Two equal rooms joined by two doors

The hard box 0 < x < 16, 0 < y < 9 has a thin hard wall at x = 8, open for 0 < y < 1 and 4 < y < 6. Bound the lowest levels of the continuum −∇².

Bounds, including those on the lowest level's shift, are rounded outwards (lower ones down, upper ones up). Gaps and the shift come from the printed numbers.

Without the wall, the first levels are 337π²/20736 = 0.1604 and 145π²/5184 = 0.27606. With the doors shut, the first is 145π²/5184 = 0.27606. At energy E, the mode sin qy with q = mπ/9 has κ = √(q² − E), and with unit value at the wall and zero at both ends, its slope drops there by D = 2κ coth 8κ.

Weinstein's method lowers the levels by relaxing ψ = 0 on the wall to the single condition ∫gψ dy = 0. Take g = 1 on (1, 1.25), 3 on (1.25, 3.75), 12 on (3.75, 4), 12 on (6, 6.25) and 2 on (6.25, 9), so that G = ∫g sin qy dy = [cos(q) + 2 cos(5q/4) + 9 cos(15q/4) − 12 cos(4q) + 12 cos(6q) − 10 cos(25q/4) − 2 cos(9q)]/q. At E = 0.259:

m | κ | D | G | G²/D ≤
1 | 0.37034i | −4.097 | 13.561 | −44.88
2 | 0.4779 | 0.9567 | 1.366 | 1.96
3 | 0.9152 | 1.830 | 4.769 | 12.43
4 | 1.300 | 2.600 | −3.728 | 5.35
5 | 1.6695 | 3.339 | −2.835 | 2.41
6 | 2.0316 | 4.063 | 2.439 | 1.47
7 | 2.390 | 4.780 | 2.000 | 0.84
8 | 2.746 | 5.492 | −6.854 | 8.56
9 | 3.100 | 6.200 | −0.357 | 0.03
10 | 3.4534 | 6.907 | 1.700 | 0.42

The later terms add at most 10.21, for a total of at most −1.2. A negative total means that the constraint removes the one level below E, so λ₁ ≥ 0.259. From above, let ψ solve −∇²ψ = Eψ in each room. Across the doors it is piecewise linear, with 0 at the ends and 1 at 0.5, 6 at 4.5, 6 at 5 and 5 at 5.5. Its transform is F = [4 sin(q/2) − 2 sin(q) − 12 sin(4q) + 12 sin(9q/2) + 2 sin(5q) + 8 sin(11q/2) − 10 sin(6q)]/q². At E = 0.265:

m | κ | D | F | F²D ≤
1 | 0.378356i | −6.566 | 8.369 | −459.8
2 | 0.4716 | 0.9442 | −2.437 | 5.7
3 | 0.9119 | 1.824 | −6.449 | 75.9
4 | 1.298 | 2.596 | 4.523 | 53.2
5 | 1.6677 | 3.335 | 4.575 | 69.9
6 | 2.030 | 4.060 | −3.949 | 63.4
7 | 2.3886 | 4.777 | −1.447 | 10.1
8 | 2.7447 | 5.489 | 3.647 | 73.1
9 | 3.099 | 6.198 | 0.811 | 4.1
10 | 3.4525 | 6.905 | −1.238 | 10.6

The later terms add at most 53.7, for a total of at most −40.1. This has the sign of ∫|∇ψ|² − Eψ², so λ₁ ≤ 0.265. With several functions of each kind the sums become matrices, whose negative eigenvalues count the levels. The first row below starts afresh, with a constant g on each piece of wall and a single hat function in each door, and later rows subdivide these, most finely near the wall's tips. Levels that the first row already fixes to within 0.05% are left out.

functions g, ψ | λ₁ | λ₃ | λ₅ | λ₁'s gap/shift | time
2, 2 | 0.248 to 0.266 | 0.599 to 0.640 | 0.650 to 0.696 | 128% | 0.1 s
10, 7 | 0.2610 to 0.2630 | 0.6358 to 0.6375 | 0.6760 to 0.6830 | 14% | 0.2 s
20, 14 | 0.26178 to 0.26226 | 0.6365 to 0.6370 | 0.6786 to 0.6805 | 3.4% | 0.3 s
40, 31 | 0.262002 to 0.262044 | 0.6367 to 0.6369 | 0.6794 to 0.6796 | 0.30% | 0.5 s

The shift of λ₁ from the shut room is 0.01401 to 0.01406, and the table divides by the first. This shift is also the splitting from the lowest odd state, since that ignores the doors.